Local energies of the spin-½ compass J₁–J₂ chain

Each site n ∈ ℤ has a spin Sₙ of length ½ (ħ = 1), and

H = Σₙ [−SˣₙSˣₙ₊₁ + SᶻₙSᶻₙ₊₂].

Bound the ground-state energy per site, e, by Barta's inequality with Jastrow functions.

Bounds are rounded outwards (lower ones down, upper ones and ⟨H⟩ up), but a fraction's decimal after ≈ is rounded to the nearest. Gaps come from the printed bounds.

No off-diagonal element in the z basis is positive. The ground state is then nonnegative, so for any ψ > 0, e is an average of the local energy Hψ/ψ per site over configurations, and at least its minimum.

For ψ = 1 the local energy is 0 on the repeated pattern ↑, −1/3 on ↑↑↓, −0.25 on ↑↑↑↓ and −0.5 on ↑↑↓↓, and a search of all patterns finds nothing lower than −0.5.

For ψ = Πₙ u^(2 SᶻₙSᶻₙ₊₂), lowering Sᶻₙ and lowering Sᶻₙ₊₁ multiplies ψ by u^(−2Sᶻₙ₋₂ − 2Sᶻₙ₋₁ − 2Sᶻₙ₊₂ − 2Sᶻₙ₊₃); lowering Sᶻₙ and raising Sᶻₙ₊₁, by u^(−2Sᶻₙ₋₂ + 2Sᶻₙ₋₁ − 2Sᶻₙ₊₂ + 2Sᶻₙ₊₃) (with the values before the move).

pattern | local energy | at u = 4/5
↑ | 0.25 − 0.25u⁻⁴ | −0.3604
↑↑↓ | −1/6 − (1/6)u² | −0.2733
↑↑↑↓ | −0.25 | −0.2500
↑↑↓↓ | −0.25 − 0.25u⁴ | −0.3524

Each piece of the local energy depends on at most six consecutive spins, so a configuration is a path through overlapping words, and the lowest is a cycle. The table shows a few, including the lowest from a search of them all, the pattern ↑, so e ≥ −369/1024 ≈ −0.3604.

For ψ = Πₙ u^(2 SᶻₙSᶻₙ₊₂) v^(2 SᶻₙSᶻₙ₊₄), lowering Sᶻₙ and lowering Sᶻₙ₊₁ multiplies ψ by u^(−2Sᶻₙ₋₂ − 2Sᶻₙ₋₁ − 2Sᶻₙ₊₂ − 2Sᶻₙ₊₃) v^(−2Sᶻₙ₋₄ − 2Sᶻₙ₋₃ − 2Sᶻₙ₊₄ − 2Sᶻₙ₊₅); lowering Sᶻₙ and raising Sᶻₙ₊₁, by u^(−2Sᶻₙ₋₂ + 2Sᶻₙ₋₁ − 2Sᶻₙ₊₂ + 2Sᶻₙ₊₃) v^(−2Sᶻₙ₋₄ + 2Sᶻₙ₋₃ − 2Sᶻₙ₊₄ + 2Sᶻₙ₊₅).

pattern | local energy | at u = 4/5, v = 16/15
↑ | 0.25 − 0.25u⁻⁴v⁻⁴ | −0.2215
↑↑↓ | −1/6 − (1/6)u²v² | −0.2880
↑↑↑↓ | −0.25v⁻⁴ | −0.1931
↑↑↓↓ | −0.25 − 0.25u⁴v⁻⁴ | −0.3291
↑↑↑↑↓↓↓↓ | −0.25v⁴ | −0.3236

With words of ten spins, the search finds no cycle below the pattern ↑↑↓↓, so e ≥ −337/1024 ≈ −0.3291.

A matrix-product state of bond dimension 32 gives e ≤ −0.287. Each row below optimizes one factor for every product of z components of its type and of even degree. The factors printed above were simplified, so a row of the same type can do better. A gap is the distance to −0.287 as a fraction of |e| ≈ 0.287.

products | factors | e ≥ | gap | some lowest patterns | ⟨H⟩ in ψ | time
pairs, distance ≤ 1 | 1 | −0.5 | 74% | ↑↑↓↓ | −0.24999 | 0.01 s
pairs, distance ≤ 2 | 2 | −0.354 | 23% | ↑, ↑↓, ↑↑↓↓ | −0.2812 | 0.01 s
pairs, distance ≤ 3 | 3 | −0.354 | 23% | ↑, ↑↓, ↑↑↓↓ | −0.2812 | 0.01 s
pairs, distance ≤ 4 | 4 | −0.328 | 14% | ↑↑↓↓, ↑↑↑↑↓↓↓↓, ↑↑↓↑↓↓↑↓ | −0.2821 | 0.02 s
pairs, distance ≤ 5 | 5 | −0.328 | 14% | ↑↑↓↓, ↑↑↑↑↓↓↓↓, ↑↑↓↑↓↓↑↓ | −0.2821 | 0.02 s
pairs, distance ≤ 6 | 6 | −0.319 | 11% | ↑↑↓↓, ↑↑↑↑↑↑↓↓, ↑↑↑↑↓↓↓↓ | not computed | 0.1 s
degree ≤ 4, distance ≤ 5 | 15 | −0.306 | 6.6% | ↑, ↑↓, ↑↑↓ | −0.2863 | 0.1 s
degree ≤ 4, distance ≤ 6 | 26 | −0.304 | 5.9% | ↑, ↑↓, ↑↑↓↓ | not computed | 0.5 s

So local energies and that state give −0.304 ≤ e ≤ −0.287. The lower bound comes from the optimized factors of the row “degree ≤ 4, distance ≤ 6”, by a separate certificate that is not printed. For comparison, locally translation-invariant density matrices on seven spins give e ≥ −0.302 (0.3 s). Altogether, with those density matrices, −0.302 ≤ e ≤ −0.287.